Ground-state phase diagram of the 4-state Potts model on the square-kagome lattice

The infinite square-kagome lattice has sites (−1,−1), (1,−1), (−1,1), (1,1) of type A and (3,0), (0,3) of type B, repeated with periods (6,0) and (0,6), with metric R² = x² + y². Each site has one of 4 colours s, and H = Σ J δ(sᵢ, sⱼ), counting each pair once, with couplings labelled by symmetry class.

class | R² | example | pairs per site
1 | 4 | (−1,1) to (1,1), A–A | 2/3
2 | 5 | (1,1) to (3,0), A–B | 4/3
3 | 8 | (−1,−1) to (1,1), A–A | 1/3

Bound the ground-state energy per site, E₀, for all real J₁, J₂ and J₃.

With spatial averages P = ⟨δ(sᵢ, sⱼ)⟩, the energy per site is E = (2/3)J₁P₁ + (4/3)J₂P₂ + (1/3)J₃P₃. An inequality that holds in every state of a small cluster can be averaged over all the cluster's symmetry images. That makes it a linear constraint on these moments in any configuration, periodic or not. Below, a, b, c, … are the values on a cluster's sites, in order, and brackets give the classes of their pairs.

On the right triangle a (1,−1), b (−1,1), c (1,1) [ac, bc in class 1; ab in 3], weights 1, 1, −1 give ⟨Σ N²⟩ = 3 − 4P₁ + 2P₃ ≥ 1, or L₁ = 1 − 2P₁ + P₃ ≥ 0. Here N is the total weight of the sites of one colour, and 4 integers with a given sum have the least Σ N² when as equal as possible.
On the triangle a (1,−1), b (3,0), c (1,1) [ac in 1; ab, bc in 2], weights 1, −1, 1 give ⟨Σ N²⟩ = 3 + 2P₁ − 4P₂ ≥ 1, or L₂ = 1 + P₁ − 2P₂ ≥ 0.

These, with the obvious P₁ ≥ 0, P₂ ≥ 0, P₃ ≥ 0 and 1 − P₃ ≥ 0, enclose a polytope with 8 vertices. As E is linear, its least value at a vertex bounds E₀ from below.

vertex | k with Lₖ = 0 | P₁ | P₂ | P₃ | E
I | 1, 2 | 1 | 1 | 1 | (2J₁ + 4J₂ + J₃)/3
II | 1 | 1 | 0 | 1 | (2J₁ + J₃)/3
III | 1 | 1/2 | 0 | 0 | J₁/3
IV | 2 | 0 | 1/2 | 1 | (2J₂ + J₃)/3
V | – | 0 | 0 | 1 | J₃/3
VI | 1, 2 | 1/2 | 3/4 | 0 | (J₁ + 3J₂)/3
VII | 2 | 0 | 1/2 | 0 | 2J₂/3
VIII | – | 0 | 0 | 0 | 0

Periodic structures realize these:
I: colour 1 everywhere.
II: colour 1 where x ≡ 3 mod 6; colour 2 for 0; otherwise colour 3 (6-site cell).
III: colour 1 where x ≡ 3 mod 6; colour 2 for 0; colour 3 for 1; otherwise colour 4 (6-site cell).
IV: colour 1 where x + y ≡ 1, 2 mod 3; otherwise colour 2 (6-site cell).
V: colour 1 where x + y ≡ 3 mod 6; colour 2 for 0; otherwise colour 3 (6-site cell).
VI: colour 1 at (3,0), (−1,1), (1,1), (5,1), (0,3), (−1,5); otherwise colour 2, with periods (6,6), (6,−6) (12-site cell).
VII: colour 1 at (−1,1), (5,1); colour 2 at (1,−1), (3,0), (−1,5); colour 3 at (1,1), (0,3), (1,5); otherwise colour 4, with periods (6,6), (6,−6) (12-site cell).
VIII: colour 1 at (1,−1), (1,5); colour 2 at (−3,0), (1,1), (5,1); colour 3 at (0,−3), (−1,1), (−1,5); otherwise colour 4, with periods (6,6), (6,−6) (12-site cell).

As all 8 are realized, the bound is always exact. A realized vertex is a ground state wherever no adjacent vertex (in brackets) is lower, for example:
II: J₂ ≥ 0 (I), J₁ + J₃ ≤ 0 (III), J₁ ≤ 0 (V).
III: J₁ + J₃ ≥ 0 (II), J₂ ≥ 0 (VI), J₁ ≤ 0 (VIII).
IV: J₁ + J₂ ≥ 0 (I), J₂ ≤ 0 (V), J₃ ≤ 0 (VII).
V: J₁ ≥ 0 (II), J₂ ≥ 0 (IV), J₃ ≤ 0 (VIII).
VI: J₁ + J₂ + J₃ ≥ 0 (I), J₂ ≤ 0 (III), J₁ + J₂ ≤ 0 (VII).
VII: J₃ ≥ 0 (IV), J₁ + J₂ ≥ 0 (VI), J₂ ≤ 0 (VIII).
VIII: J₁ ≥ 0 (III), J₃ ≥ 0 (V), J₂ ≥ 0 (VII).

The last table starts from the box in which each moment has its own range, and admits the Lₖ by cluster size. It counts the region's vertices and those that a structure realizes. The searches whose results were kept took under 0.01 s, with candidate clusters and inequalities already listed.

inequalities | vertices | realized | relative volume
none | 8 | 4 | 1.92
up to 3 sites | 8 | 8 | 1.00